Checking a proposed bound for the transverse-field Ising model on a square

Each site has a spin ½ with Pauli matrices X, Y, Z, and a string is a product of these. A bound on the lowest eigenvalue E₀ is claimed by adding the numbered lines. Is the proof sound, and is the claim true?
  (a) H = −3Z₁Z₂ − 3Z₁Z₄ − 3Z₂Z₃ − 3Z₃Z₄ − X₁ − X₂ − X₃ − X₄
    (1) −X₁ − 3Z₁Z₂ − 3Z₁Z₄ ≥ −√19, as these anticommute
    (2) −X₂ − 3Z₂Z₃ ≥ −√10, as these anticommute
    (3) −X₃ − 3Z₃Z₄ ≥ −√10, as these anticommute
    (4) −X₄ ≥ −1
    Claim: E₀ ≥ −1 − 2√10 − √19
  (b) H = 2Z₁Z₂ + 2Z₁Z₄ + 2Z₂Z₃ + 2Z₃Z₄ − X₁ − X₂ − X₃ − X₄
    (1) −X₁ + 2Z₁Z₂ ≥ −√5, as these anticommute
    (2) −X₂ + 2Z₂Z₃ ≥ −√5, as these anticommute
    (3) −X₃ + 2Z₃Z₄ ≥ −√5, as these anticommute
    (4) −X₄ + 2Z₁Z₄ ≥ −√5, as these anticommute
    Claim: E₀ ≥ −4√5
  (c) H = Z₁Z₂ + 4Z₁Z₄ + 4Z₂Z₃ + 2Z₃Z₄ − 3X₁ − 5X₂ − 5X₃ − 5X₄
    (1) −3X₁ + Z₁Z₂ ≥ −√10, as these anticommute
    (2) −5X₂ − 5X₃ + 4Z₂Z₃ ≥ −√66, as these anticommute
    (3) 2Z₃Z₄ ≥ −2
    (4) −5X₄ + 4Z₁Z₄ ≥ −√41, as these anticommute
    Claim: E₀ ≥ −2 − √10 − √41 − √66
  (d) H = Z₁Z₂ + Z₁Z₄ + Z₂Z₃ + Z₃Z₄ − 4X₁ − 4X₂ − 4X₃ − 4X₄
    (1) −4X₁ + Z₁Z₂ ≥ −√17, as these anticommute
    (2) −X₂ + Z₂Z₃ ≥ −√2, as these anticommute
    (3) −4X₃ + Z₃Z₄ ≥ −√17, as these anticommute
    (4) −4X₄ + Z₁Z₄ ≥ −√17, as these anticommute
    Claim: E₀ ≥ −√2 − 3√17

Proved bounds are rounded outwards (lower ones down, upper ones up). Percentages come from the rounded numbers as printed.

(a) Line by line:
(1) Z₁Z₂ and Z₁Z₄ commute, and leave the cross term 2(−3Z₁Z₂)(−3Z₁Z₄) = 18Z₂Z₄. The square is 19 + 18Z₂Z₄, so the minimum is −√37, not −√19.
(2) (−X₂ − 3Z₂Z₃)² = 10, so the minimum is −√10.
(3) (−X₃ − 3Z₃Z₄)² = 10, so the minimum is −√10.
(4) (−X₄)² = 1, so the minimum is −1.
The left sides add up to H. With line (1) corrected, the argument proves only E₀ ≥ −√37 − √10 − √10 − 1 = −1 − 2√10 − √37 ≥ −13.4074, against the claimed −1 − 2√10 − √19 ≈ −11.6835.

For an upper bound, take these blocks side by side (unnormalized, with Z = 1 on ↑):
  7|↑↑⟩ + |↑↓⟩ + |↓↑⟩ on sites 1 and 2, with ⟨X₁⟩ = ⟨X₂⟩ = 14/51, ⟨Z₁⟩ = ⟨Z₂⟩ = 49/51, ⟨Z₁Z₂⟩ = 47/51
  7|↑↑⟩ + |↑↓⟩ + |↓↑⟩ on sites 3 and 4, with ⟨X₃⟩ = ⟨X₄⟩ = 14/51, ⟨Z₃⟩ = ⟨Z₄⟩ = 49/51, ⟨Z₃Z₄⟩ = 47/51
A term's mean is the product of its parts' means in the blocks. This gives ⟨H⟩ = −3·(47/51) − 3·(49/51)·(49/51) − 3·(49/51)·(49/51) − 3·(47/51) − 14/51 − 14/51 − 14/51 − 14/51 = −3516/289 ≤ −12.1660. That is below the claimed bound, so the claim is false.

Hence −13.4074 ≤ E₀ ≤ −12.1660, a gap of 10% of the trial energy's depth below the spectrum's mean (at 0). Numerically (uncertified) E₀ ≈ −12.3468, so the lower bound has 85% of the slack.

(b) Line by line:
(1) (−X₁ + 2Z₁Z₂)² = 5, so the minimum is −√5.
(2) (−X₂ + 2Z₂Z₃)² = 5, so the minimum is −√5.
(3) (−X₃ + 2Z₃Z₄)² = 5, so the minimum is −√5.
(4) (−X₄ + 2Z₁Z₄)² = 5, so the minimum is −√5.
The left sides add up to H. So the proof is sound, and E₀ ≥ −4√5 ≥ −8.9443.

For an upper bound, take these blocks side by side:
  |↑↑⟩ + 7|↓↑⟩ + |↓↓⟩ on sites 1 and 2, with ⟨X₁⟩ = ⟨X₂⟩ = 14/51, ⟨Z₁⟩ = −49/51, ⟨Z₂⟩ = 49/51, ⟨Z₁Z₂⟩ = −47/51
  |↑↑⟩ + 7|↓↑⟩ + |↓↓⟩ on sites 3 and 4, with ⟨X₃⟩ = ⟨X₄⟩ = 14/51, ⟨Z₃⟩ = −49/51, ⟨Z₄⟩ = 49/51, ⟨Z₃Z₄⟩ = −47/51
This gives ⟨H⟩ = 2·(−47/51) + 2·(−49/51)·(49/51) + 2·(49/51)·(−49/51) + 2·(−47/51) − 14/51 − 14/51 − 14/51 − 14/51 ≤ −8.4767.

Hence −8.9443 ≤ E₀ ≤ −8.4767, a gap of 5.5% of the trial energy's depth below the spectrum's mean (at 0). Numerically E₀ ≈ −8.5431, so the lower bound has 86% of the slack.

(c) Line by line:
(1) (−3X₁ + Z₁Z₂)² = 10, so the minimum is −√10.
(2) X₂ and X₃ commute, and leave the cross term 2(−5X₂)(−5X₃) = 50X₂X₃. The square is 66 + 50X₂X₃, so the minimum is −2√29, not −√66.
(3) (2Z₃Z₄)² = 4, so the minimum is −2.
(4) (−5X₄ + 4Z₁Z₄)² = 41, so the minimum is −√41.
The left sides add up to H. With line (2) corrected, the argument proves only E₀ ≥ −√10 − 2√29 − 2 − √41 = −2 − √10 − 2√29 − √41 ≥ −22.3358, against the claimed −2 − √10 − √41 − √66 ≈ −19.6894.

For an upper bound, take these blocks side by side:
  2|↑↑⟩ + 3|↑↓⟩ + 3|↓↑⟩ + 2|↓↓⟩ on sites 1 and 4, with ⟨X₁⟩ = ⟨X₄⟩ = 12/13, ⟨Z₁⟩ = ⟨Z₄⟩ = 0, ⟨Z₁Z₄⟩ = −5/13
  2|↑↑⟩ + 3|↑↓⟩ + 3|↓↑⟩ + 2|↓↓⟩ on sites 2 and 3, with ⟨X₂⟩ = ⟨X₃⟩ = 12/13, ⟨Z₂⟩ = ⟨Z₃⟩ = 0, ⟨Z₂Z₃⟩ = −5/13
This gives ⟨H⟩ = 4·(−5/13) + 4·(−5/13) − 3·(12/13) − 5·(12/13) − 5·(12/13) − 5·(12/13) = −256/13 ≤ −19.6923. That is below the claimed bound, so the claim is false.

Hence −22.3358 ≤ E₀ ≤ −19.6923, a gap of 13% of the trial energy's depth below the spectrum's mean (at 0). Numerically E₀ ≈ −20.1245, so the lower bound has 84% of the slack.

(d) Line by line:
(1) (−4X₁ + Z₁Z₂)² = 17, so the minimum is −√17.
(2) (−X₂ + Z₂Z₃)² = 2, so the minimum is −√2.
(3) (−4X₃ + Z₃Z₄)² = 17, so the minimum is −√17.
(4) (−4X₄ + Z₁Z₄)² = 17, so the minimum is −√17.
The left sides add up to H − (−3X₂), not to H. With the missing term bounded by its size, the argument proves only E₀ ≥ −√17 − √2 − √17 − √17 − 3 = −3 − √2 − 3√17 ≥ −16.7836, against the claimed −√2 − 3√17 ≈ −13.7835.

For an upper bound, take these blocks side by side:
  6|↑↑⟩ + 7|↑↓⟩ + 7|↓↑⟩ + 6|↓↓⟩ on sites 1 and 2, with ⟨X₁⟩ = ⟨X₂⟩ = 84/85, ⟨Z₁⟩ = ⟨Z₂⟩ = 0, ⟨Z₁Z₂⟩ = −13/85
  6|↑↑⟩ + 7|↑↓⟩ + 7|↓↑⟩ + 6|↓↓⟩ on sites 3 and 4, with ⟨X₃⟩ = ⟨X₄⟩ = 84/85, ⟨Z₃⟩ = ⟨Z₄⟩ = 0, ⟨Z₃Z₄⟩ = −13/85
This gives ⟨H⟩ = −13/85 − 13/85 − 4·(84/85) − 4·(84/85) − 4·(84/85) − 4·(84/85) = −274/17 ≤ −16.1176. That is below the claimed bound, so the claim is false.

Hence −16.7836 ≤ E₀ ≤ −16.1176, a gap of 4.1% of the trial energy's depth below the spectrum's mean (at 0). Numerically E₀ ≈ −16.2558, so the lower bound has 79% of the slack.